A donor with three different masses

The masses along x, y and z are 1, 2.5 and 10. In effective atomic units H = ½p_x² + 0.2p_y² + 0.05p_z² − 1/r. Enclose E, the second level with odd parity under x → −x, odd parity under y → −y and odd parity under z → −z, in the 3D continuum.

Bounds are rounded outwards (lower ones down, upper ones up). Gaps and percentages come from the printed numbers.

Lowering every inverse mass to 0.1 leaves a Coulomb level with n = 5, so E ≥ −1/(2·0.1·5²) ≥ −0.20000.

To prove E ≥ ε, show that H − ε has at most one negative eigenvalue. For a share t of the kinetic energy, write H − ε = [t(p² + λ²)/2 − 1/r] + W. The bracket is diagonal in the Sturmians, which are Coulomb functions with the common exponent λ and ⟨1/r⟩ = 1. Its entries are tλn − 1, with n = radial nodes + ℓ + 1, so only the first few are negative. W is a sum of squares ‖Xψ‖². Projecting each Xψ on a few Sturmians can only lower it, and leaves a finite matrix (Bazley–Fox).

Take t = 0.1, λ = 1.45 and ε = −0.10513, so that W = 0.45p_x² + 0.15p_y² + 0.000005. Drop the last term, which is positive. Let c₁ to c₅ be ψ's coefficients on (nℓ, abs(m)) = (4f, 2), (5f, 2), (6f, 2), (6h, 4), (6h, 2). The bracket is nonnegative on all others, and on these it gives
  −0.42c₁² − 0.275c₂² − 0.13c₃² − 0.13c₄² − 0.13c₅².
Projected on n ≤ 5, the term in p_x² adds
  0.8203(c₁ + (5√2/44)c₂ − (1/11)c₃ − (7√15/44)c₄ + (7√5/44)c₅)²
  + 0.4449(c₂ + (√2/3)c₃ + (√30/30)c₄ − (√10/30)c₅)²
  + 0.3263(c₃)²
  + 0.3263(c₄)²
  + 0.3263(c₅)².
The term in p_y² adds
  0.2734(c₁ + (5√2/44)c₂ − (1/11)c₃ + (7√15/44)c₄ + (7√5/44)c₅)²
  + 0.1483(c₂ + (√2/3)c₃ − (√30/30)c₄ − (√10/30)c₅)²
  + 0.1088(c₃)²
  + 0.1088(c₄)²
  + 0.1088(c₅)².
The sum has the diagonal 0.674, 0.346, 0.446, 0.740, 0.450. Eliminating c₅ down to c₁ gives the pivots 0.450, 0.705, 0.435, 0.186, 0.058. With no negative pivots, E ≥ −0.10513.

Now every square is projected on n ≤ N + 1 and ℓ ≤ max ℓ + 1. The upper bound is Rayleigh–Ritz's on n ≤ N, with its own λ, and both are checked in interval arithmetic.
N | max ℓ | functions | λ | t | lower | upper | gap/binding | seconds, given λ
5 | 4 | 2 | 1.3 | 0.097 | −0.082 | −0.040 | 0.79 | 0.06
6 | 5 | 5 | 1.2 | 0.093 | −0.067 | −0.042 | 0.47 | 0.05
8 | 7 | 14 | 1 | 0.099 | −0.0593 | −0.0493 | 0.19 | 0.05
10 | 9 | 30 | 1 | 0.099 | −0.0549 | −0.0522 | 0.051 | 0.06
13 | 12 | 70 | 1 | 0.099 | −0.05365 | −0.05316 | 0.0092 | 0.08
17 | 13 | 154 | 1 | 0.099 | −0.053468 | −0.053354 | 0.0021 | 0.1
23 | 15 | 336 | 1 | 0.099 | −0.053430 | −0.053403 | 5.1e-4 | 0.3
31 | 18 | 672 | 1 | 0.099 | −0.0534212 | −0.0534152 | 1.1e-4 | 2
The binding energy obeys 0.0534152 ≤ −E ≤ 0.0534212, and relative gaps use its lower end. The earlier lower bounds fall short of the best upper one by 274% (heaviest mass) and 96.8% (the worked projection).

At N = 17 and ε = −0.053468, W = 0.4505p_x² + 0.1505p_y² + 0.0005p_z² + 0.003968. Without the term in p_x², the bound is −0.120; without p_y², the bound is −0.078; without p_z², the bound is −0.05362.

Keeping only the lowest angular momenta, at N = 17 and the same λ, with t searched afresh:
max ℓ | its weight in ψ at N = 31 (uncertified) | lower | upper
3 | 0.6747 | none found | −0.0399
5 | 0.2088 | none found | −0.0478
7 | 0.0808 | −0.0570 | −0.0512
9 | 0.0263 | −0.05431 | −0.05265
11 | 0.0072 | −0.05363 | −0.05318

The best Ritz function's moments (uncertified) are ⟨1/r⟩ ≈ 0.107, ⟨x²⟩ ≈ 67.5, ⟨y²⟩ ≈ 41.3, ⟨z²⟩ ≈ 34.5, ⟨p_x²⟩ ≈ 0.0463, ⟨p_y²⟩ ≈ 0.0813 and ⟨p_z²⟩ ≈ 0.280.

Other levels, bounded the same way:
sector | level | lower | upper | level − E ≥ | ≤
even in x, even in y, even in z | 1 | −1.29417 | −1.29391 | −1.24076 | −1.24048
even in x, even in y, odd in z | 1 | −0.505941 | −0.505910 | −0.452526 | −0.452488
even in x, odd in y, even in z | 1 | −0.312955 | −0.312937 | −0.259540 | −0.259515
odd in x, odd in y, odd in z | 1 | −0.076532 | −0.076528 | −0.023117 | −0.023106

Varying the mass along z:
mass along z | binding at least | at most
3 | 0.038003 | 0.038004
7 | 0.048519 | 0.048523
10 | 0.053415 | 0.053422
14 | 0.05812 | 0.05826